28 free fermions in a polyomino of 14 squares

· A B C ·
· D E F G
H I J K ·
· L M N ·

A to N are unit squares. Spinless fermions fill the lowest 28 levels λₙ of the continuum −∇² in their union, which has hard walls. Bound each level and the total energy. How sharp is Yang's inequality?

Bounds are rounded outwards (lower ones down, upper ones up). Gaps and percentages come from the printed bounds.

With area 14, the Li–Yau bound on the sum is 2π×28²/14 ≥ 351.8. Cutting the region into rectangles, and freeing each side that isn't entirely wall, lowers every level. A rectangle's levels are π² times the sum of (half-waves/length)² along x and y:

piece | size | hard on | levels/π²
ABCDEF | 3×2 | left, top | (1/6)² + (1/4)² = 13/144; (1/2)² + (1/4)² = 5/16; (1/6)² + (3/4)² = 85/144; (5/6)² + (1/4)² = 109/144; (1/2)² + (3/4)² = 13/16; (5/6)² + (3/4)² = 181/144; (7/6)² + (1/4)² = 205/144; (1/6)² + (5/4)² = 229/144; (1/2)² + (5/4)² = 29/16; (7/6)² + (3/4)² = 277/144; (5/6)² + (5/4)² = 325/144; (3/2)² + (1/4)² = 37/16; (3/2)² + (3/4)² = 45/16; too high: (7/6)² + (5/4)² = 421/144
G | 1×1 | right, bottom, top | (1/2)² + 1 = 5/4; too high: (3/2)² + 1 = 13/4
H | 1×1 | left, bottom, top | (1/2)² + 1 = 5/4; too high: (3/2)² + 1 = 13/4
IJKLMN | 3×2 | right, bottom | (1/6)² + (1/4)² = 13/144; (1/2)² + (1/4)² = 5/16; (1/6)² + (3/4)² = 85/144; (5/6)² + (1/4)² = 109/144; (1/2)² + (3/4)² = 13/16; (5/6)² + (3/4)² = 181/144; (7/6)² + (1/4)² = 205/144; (1/6)² + (5/4)² = 229/144; (1/2)² + (5/4)² = 29/16; (7/6)² + (3/4)² = 277/144; (5/6)² + (5/4)² = 325/144; (3/2)² + (1/4)² = 37/16; (3/2)² + (3/4)² = 45/16; too high: (7/6)² + (5/4)² = 421/144

Hard partitions raise every level:

piece | size | levels/π²
ABCDEFIJKLMN | 3×4 | (1/3)² + (1/4)² = 25/144; (1/3)² + (1/2)² = 13/36; (2/3)² + (1/4)² = 73/144; (1/3)² + (3/4)² = 97/144; (2/3)² + (1/2)² = 25/36; (2/3)² + (3/4)² = 145/144; 1 + (1/4)² = 17/16; (1/3)² + 1 = 10/9; 1 + (1/2)² = 5/4; (2/3)² + 1 = 13/9; 1 + (3/4)² = 25/16; (1/3)² + (5/4)² = 241/144; (4/3)² + (1/4)² = 265/144; 1 + 1 = 2; (2/3)² + (5/4)² = 289/144; (4/3)² + (1/2)² = 73/36; (4/3)² + (3/4)² = 337/144; (1/3)² + (3/2)² = 85/36; 1 + (5/4)² = 41/16; (2/3)² + (3/2)² = 97/36; (4/3)² + 1 = 25/9; (5/3)² + (1/4)² = 409/144; (5/3)² + (1/2)² = 109/36; (1/3)² + (7/4)² = 457/144; 1 + (3/2)² = 13/4; (4/3)² + (5/4)² = 481/144; (5/3)² + (3/4)² = 481/144; too high: (2/3)² + (7/4)² = 505/144
G, H | 1×1 | 1 + 1 = 2; too high: 1 + 2² = 5

Crouzeix–Raviart levels μₙ on triangles of diameter at most h give 1/λₙ ≤ 1/μₙ + (0.1893h)² (Liu). This proves λ₃₁ ≥ 34, which lets the Lehmann–Goerisch method turn 30 piecewise polynomial Ritz functions into lower bounds. Level by level, there are four lower bounds and two upper ones:

n | ≥ cut | ≥ enclosing 5×4 box | ≥ Liu | ≥ Lehmann | ≤ Ritz | ≤ partitioned
1 | 0.89 | 1.01 | 1.60 | 1.61156 | 1.61157 | 1.72
2 | 0.89 | 2.19 | 3.47 | 3.48014 | 3.48015 | 3.57
3 | 3.08 | 2.86 | 4.52 | 4.55049 | 4.55051 | 5.01
4 | 3.08 | 4.04 | 6.41 | 6.44529 | 6.44531 | 6.65
5 | 5.82 | 4.16 | 6.61 | 6.64034 | 6.64035 | 6.86
6 | 5.82 | 5.94 | 9.01 | 9.08732 | 9.08735 | 9.94
7 | 7.47 | 6.02 | 9.66 | 9.70671 | 9.70673 | 10.49
8 | 7.47 | 6.93 | 10.51 | 10.58433 | 10.58435 | 10.97
9 | 8.01 | 7.13 | 11.26 | 11.33477 | 11.33479 | 12.34
10 | 8.01 | 8.78 | 13.29 | 13.37605 | 13.37607 | 14.26
11 | 12.33 | 9.10 | 13.90 | 14.01184 | 14.01187 | 15.43
12 | 12.33 | 10.26 | 14.84 | 14.93478 | 14.93481 | 16.52
13 | 12.40 | 10.48 | 15.61 | 15.72427 | 15.72430 | 18.17
14 | 12.40 | 11.44 | 16.38 | 16.51245 | 16.51247 | 19.74
15 | 14.05 | 11.86 | 18.40 | 18.56081 | 18.56084 | 19.74
16 | 14.05 | 12.33 | 19.46 | 19.63351 | 19.63356 | 19.74
17 | 15.69 | 13.42 | 19.60 | 19.73920 | 19.73921 | 19.81
18 | 15.69 | 14.82 | 19.68 | 19.85983 | 19.85987 | 20.02
19 | 17.88 | 15.42 | 22.39 | 22.62801 | 22.62814 | 23.10
20 | 17.88 | 15.81 | 23.03 | 23.28846 | 23.28852 | 23.31
21 | 18.98 | 16.18 | 24.42 | 24.67251 | 24.67271 | 25.30
22 | 18.98 | 16.67 | 24.69 | 24.97694 | 24.97717 | 26.60
23 | 22.27 | 17.00 | 26.24 | 26.53382 | 26.53413 | 27.42
24 | 22.27 | 18.97 | 27.12 | 27.48746 | 27.48779 | 28.04
25 | 22.82 | 19.73 | 27.26 | 27.57958 | 27.58012 | 29.89
26 | 22.82 | 19.76 | 30.70 | 31.12353 | 31.12577 | 31.33
27 | 27.75 | 19.96 | 30.81 | 31.27824 | 31.27913 | 32.08
28 | 27.75 | 21.73 | 31.43 | 31.90483 | 31.90786 | 32.97

Below, bracketing sums the cut and partitioned columns, and the finer Liu row and the last row sum theirs. The other rows are separate runs. Rows with a polynomial degree use Lehmann–Goerisch and Ritz, on meshes that are plain or graded towards the re-entrant corners. Liu's totals are compared with the last upper bound.

method | size | total ≥ | total ≤ | gap/upper | time
bracketing | 4 and 3 pieces | 378 | 512 | 26% | –
Liu, h = 0.35 | 636 edges | 423.6 | – | 13% | 0.2 s
Liu, h = 0.088 | 10608 edges | 482.3 | – | 1.0% | 3.2 s
degree 2 | 189 functions | no bound, as Ritz value 30 is 36.13 | 510.1 | – | 10 ms
degree 3 | 451 functions | 472 | 489 | 3.5% | 50 ms
degree 3, graded | 859 functions | 478.1 | 488.2 | 2.1% | 80 ms
degree 5, graded | 3631 functions | 487.2670 | 487.2755 | 0.0017% | 0.4 s

In the plane, Yang's second inequality limits each level to three times the mean of those before it. For n = 2 to 28, the Ritz values make that at most 4.84, 7.64, 9.65, 12.1, 13.7, 16.0, 17.8, 19.6, 21.2, 23.1, 24.8, 26.5, 28.1, 29.6, 31.4, 33.1, 34.6, 36.0, 37.7, 39.3, 41.0, 42.5, 44.1, 45.7, 47.2, 49.0, 50.6. It comes closest at n = 2, where Lehmann's bound is 72% of the limit.